Density-matrix bounds for nitramide (N₂H₂O₂) as the N1–N2 bond stretches, (10e, 9o)

The model geometry is planar C2v, with these bond lengths in Å: N1–N2 1.35; N2–O1, N2–O2 1.21; N1–H1, N1–H2 1.01. Angles: O1–N2–N1 116°, H1–N1–N2 117°. From there N1–N2 is set to r = 1.35, 1.6, 2, 2.3, 2.7 and 3.4 Å, the pieces moving rigidly. At each point H is the Coulomb Hamiltonian of 10 electrons in the 9 natural orbitals of a ¹A₁ CASSCF/cc-pVDZ solution, with 11 inner orbitals (6 a₁, 1 b₁, 4 b₂) kept full. This finite model is defined by its integrals in double precision, and its lower bounds say nothing about the continuum.

Orbitals at 1.35 Å (C2v labels; main atomic weights):
1 (a₁): σ(N–N, N–H); N1 2s 62%, H 1s 26%
2 (b₁): π(N–N, N–O); N2 2p 55%, O 2p 37%
3 (b₂): σ(N–H); N1 2p 62%, H 1s 36%
4 (a₁): σ(N1–N2); N1 2p 49%, N2 2p 28%
5 (a₂): nonbonding π; O 2p 99%
6 (b₁): π*(N–N, N–O); O 2p 48%, N2 2p 44%
7 (a₁): σ*(N1–N2); N1 2p 32%, N2 2p 28%, N1 2s 16%
8 (b₂): σ*(N–H); H 1s 60%, N1 2p 34%
9 (a₁): σ*(N–H); H 1s 57%, N1 2s 20%

E(r) is H's lowest singlet eigenvalue, in millihartree (mEh) from −259.658 hartree. The correlation energy will mean its depth below the restricted Hartree–Fock solution of H that is reached from Φ, the closed-shell determinant of these orbitals with most weight in that state. How do the lower bounds hold up along this path, and do MP2 or coupled cluster fall below them?

Energy bounds are rounded outwards (lower ones down, upper ones up), and MP2, CCSD and CCSD(T) energies towards E. The bounds' gaps, and the percentages that follow, come from the printed numbers.

⟨H⟩ is linear in the one- and two-electron density matrices (the moments), so its minimum under conditions that every state obeys is a lower bound, here certified in interval arithmetic. The minimizing moments are called the optimum. With annihilators a, occupations n = a†a and their total N, ⟨B†B⟩ ≥ 0 for any linear combination B of monomials aa (D), a†a† (Q) or a†a (G). For aaa (T1) or a†aa (T2), the three-electron terms cancel in ⟨B†B + BB†⟩ ≥ 0. The moments are spin-invariant, and obey the sum rules ⟨X(N − 10)⟩ = ⟨XS_z⟩ = 0 for X = 1 or a†a.

Full CI gives the trial state Ψ (¹A₁), which is numerically exact, so the gaps below are the lower bounds' own slack.
r | natural occupations | weight of Φ | correlation energy | E ≤
1.35 Å | 1.99 1.99 1.98 1.98 1.93 0.08 0.02 0.02 0.02 | 0.93 | 109 | −110.741
1.6 Å | 1.99 1.98 1.98 1.95 1.91 0.10 0.05 0.02 0.02 | 0.91 | 127 | −85.756
2 Å | 1.99 1.98 1.98 1.91 1.84 0.16 0.11 0.02 0.02 | 0.85 | 153 | −17.353
2.3 Å | 1.99 1.98 1.98 1.92 1.66 0.34 0.10 0.02 0.02 | 0.77 | 180 | 15.126
2.7 Å | 1.99 1.98 1.98 1.92 1.39 0.61 0.10 0.02 0.02 | 0.65 | 223 | 33.905
3.4 Å | 1.99 1.98 1.98 1.92 1.12 0.88 0.09 0.02 0.02 | 0.52 | 282 | 41.331

Lower bounds, with each gap as a share of the correlation energy:
r | DQ | DQG | DQG+T1 | DQG+T1+T2
1.35 Å | −515 (371%) | −122.03 (10%) | −113.83 (2.8%) | −110.963 (0.20%)
1.6 Å | −838 (592%) | −98.36 (9.9%) | −89.55 (3.0%) | −86.063 (0.24%)
2 Å | −1155 (744%) | −31.95 (9.5%) | −22.30 (3.2%) | −17.702 (0.23%)
2.3 Å | −1312 (737%) | 0.49 (8.1%) | 9.98 (2.9%) | 14.832 (0.16%)
2.7 Å | −1484 (681%) | 20.31 (6.1%) | 29.48 (2.0%) | 33.693 (0.095%)
3.4 Å | −1735 (630%) | 28.83 (4.4%) | 37.97 (1.2%) | 41.192 (0.049%)
mean seconds | 0.3 | 0.5 | 1.2 | 7.6

Next is the DQG optimum, uncertified. An eigenvalue is the least value of a condition's mean square over B with coefficients of norm 1 (– if above −10⁻⁵).
r | DQG gap | largest difference from Ψ's occupations | T1 eigenvalue | T2 eigenvalue | gap closed by T1
1.35 Å | 11.289 | 0.0048 | −0.0063 | −0.012 | 73%
1.6 Å | 12.604 | 0.0054 | −0.0076 | −0.015 | 70%
2 Å | 14.597 | 0.015 | −0.0094 | −0.014 | 66%
2.3 Å | 14.636 | 0.013 | −0.0078 | −0.020 | 65%
2.7 Å | 13.595 | 0.016 | −0.014 | −0.024 | 67%
3.4 Å | 12.501 | 0.020 | −0.021 | −0.033 | 73%

At 1.35 Å, Ψ has the leading weights |222220000⟩ 0.932, |222202000⟩ 0.033, |222020200⟩ 0.0054 (digits are occupations of that point's natural orbitals, in order). The DQG optimum violates T2, for example on orbitals 4 [σ(N1–N2)], 5 [nonbonding π] and 7 [σ*(N1–N2)]. For B = a†₅↓a₇↑a₄↑ (braces are anticommutators), {B†, B} = n₄↑(1−n₅↓)n₇↑ + (1−n₄↑)n₅↓(1−n₇↑) = n₅↓ − n₄↑n₅↓ + n₄↑n₇↑ − n₅↓n₇↑ has the mean 0.003 in Ψ, but −0.003 in that optimum. Alone, this inequality gives E ≥ −121.92, closing 1.0% of the gap.

That optimum also violates T1, for example on orbitals 3 [σ(N–H)], 5 [nonbonding π] and 8 [σ*(N–H)]. For B = a₈↑a₅↓a₃↑, {B†, B} = n₃↑n₅↓n₈↑ + (1−n₃↑)(1−n₅↓)(1−n₈↑) = 1 − n₃↑ − n₅↓ − n₈↑ + n₃↑n₅↓ + n₃↑n₈↑ + n₅↓n₈↑ has the mean 0.002 in Ψ, but −0.003 in that optimum. Alone, this inequality gives E ≥ −122.00, closing 0.3% of the gap.

At 2.3 Å, where the DQG gap is largest in mEh, Ψ has the leading weights |222220000⟩ 0.773, |222202000⟩ 0.156, |222020200⟩ 0.035. The DQG optimum violates T1, for example on orbitals 2 [π(N–O)], 4 [nonbonding π] and 7 [π*(N–O)]. Take B₁ = a₄↓a₄↑a₂↑ and B₂ = a₇↓a₇↑a₂↑.
rounded mean of | Ψ | DQG
{B₁†, B₁} = n₂↑n₄↑n₄↓ + (1−n₂↑)(1−n₄↑)(1−n₄↓) = 1 − n₂↑ − n₄↑ − n₄↓ + n₂↑n₄↑ + n₂↑n₄↓ + n₄↑n₄↓ | 0.949 | 0.943
{B₂†, B₂} = n₂↑n₇↑n₇↓ + (1−n₂↑)(1−n₇↑)(1−n₇↓) | 0.043 | 0.040
{B₁†, B₂} = [n₂↑ + (1−n₂↑)]a†₄↑a†₄↓a₇↓a₇↑ = a†₄↑a†₄↓a₇↓a₇↑ | −0.200 | −0.204
In the last column the cross term's size exceeds the Cauchy–Schwarz limit √(0.943×0.040) = 0.194. For B = B₁ + 4B₂, ⟨B†B + BB†⟩ = 0.943 + 16×0.040 − 8×0.204 = −0.049, against 0.037 in Ψ. Alone, this 2×2 block gives E ≥ 1.42, closing 6.4% of the gap.

That optimum also violates T2, for example on orbitals 2 [π(N–O)], 5 [σ(N1–N2)], 6 [σ*(N1–N2)] and 7 [π*(N–O)]. Take B₁ = a†₇↓a₆↑a₂↓ and B₂ = a†₇↓a₇↑a₅↓.
rounded mean of | Ψ | DQG
{B₁†, B₁} = n₂↓n₆↑(1−n₇↓) + (1−n₂↓)(1−n₆↑)n₇↓ = n₇↓ + n₂↓n₆↑ − n₂↓n₇↓ − n₆↑n₇↓ | 0.1675 | 0.1651
{B₂†, B₂} = n₅↓n₇↑(1−n₇↓) + (1−n₅↓)(1−n₇↑)n₇↓ | 0.0008 | −0.0004
{B₁†, B₂} = [(1−n₇↓) + n₇↓]a†₂↓a†₆↑a₇↑a₅↓ = a†₂↓a†₆↑a₇↑a₅↓ | 0.0092 | 0.0214
The last column's −0.0004 for B₂ is already impossible, and the cross term makes it worse. For B = B₁ − 5B₂, ⟨B†B + BB†⟩ = 0.1651 − 25×0.0004 − 10×0.0214 = −0.0589, against 0.0955 in Ψ. Alone, this 2×2 block gives E ≥ 0.86, closing 2.5% of the gap.

At 3.4 Å, Ψ has the leading weights |222220000⟩ 0.522, |222202000⟩ 0.413, |222020200⟩ 0.021. The DQG optimum violates T2, for example on orbitals 5 [σ(N1–N2)], 6 [σ*(N1–N2)] and 7 [π*(N–O)]. Take B₁ = a†₇↓a₇↑a₅↑ and B₂ = a†₇↓a₇↑a₆↑.
rounded mean of | Ψ | DQG
{B₁†, B₁} = n₅↑n₇↑(1−n₇↓) + (1−n₅↑)(1−n₇↑)n₇↓ = n₇↓ + n₅↑n₇↑ − n₅↑n₇↓ − n₇↑n₇↓ | 0.000 | 0.001
{B₂†, B₂} = n₆↑n₇↑(1−n₇↓) + (1−n₆↑)(1−n₇↑)n₇↓ | 0.000 | −0.001
{B₁†, B₂} = [n₇↑(1−n₇↓) − (1−n₇↑)n₇↓]a†₅↑a₆↑ = (n₇↑ − n₇↓)a†₅↑a₆↑ | 0.000 | −0.012
The last column's −0.001 for B₂ is already impossible, and the cross term makes it worse. For B = B₁ + B₂, ⟨B†B + BB†⟩ = 0.001 − 0.001 − 2×0.012 = −0.024, against 0.000 in Ψ. Alone, this 2×2 block, the better of two tried, gives E ≥ 29.42, closing 4.7% of the gap.

MP2, CCSD (iterated from the CISD amplitudes) and CCSD(T) are floating-point values for the same H, on the restricted Hartree–Fock solution that Φ relaxes to. A value below a lower bound is marked with the first rung that shows it. Unmarked values lie above E.
r | HOMO–LUMO gap (hartree) | MP2 | CCSD | CCSD(T)
1.35 Å | 0.64 | −82.5 | −109.93 | −110.50
1.6 Å | 0.62 | −50.5 | −84.47 | −85.39
2 Å | 0.53 | 30.8 | −15.67 | −17.03
2.3 Å | 0.41 | 77.8 | 17.10 | 15.182
2.7 Å | 0.29 | 114.6 | 36.5 | 33.19 < DQG+T1+T2
3.4 Å | 0.19 | 121.4 | 44.7 | 38.7 < DQG+T1+T2
CCSD(T) is below this H's exact energy at 2.7 Å and 3.4 Å, at 3.4 Å by at least 41.192 − 38.7 = 2.492 mEh (0.88% of the correlation energy).

One point's lower bound and another's upper bound enclose E(3.4 Å) − E(1.35 Å), which the trial energies put at 152.072.
conditions | at least | at most | width over that
DQG | 28.83 − (−110.741) = 139.571 | 41.331 − (−122.03) = 163.361 | 16%
DQG+T1 | 37.97 − (−110.741) = 148.711 | 41.331 − (−113.83) = 155.161 | 4.2%
DQG+T1+T2 | 41.192 − (−110.741) = 151.933 | 41.331 − (−110.963) = 152.294 | 0.24%
DQG proves that 1.35 Å is the lowest of these points in this orbital space, whereas DQ cannot rule out 1.6 Å, 2 Å, 2.3 Å, 2.7 Å or 3.4 Å.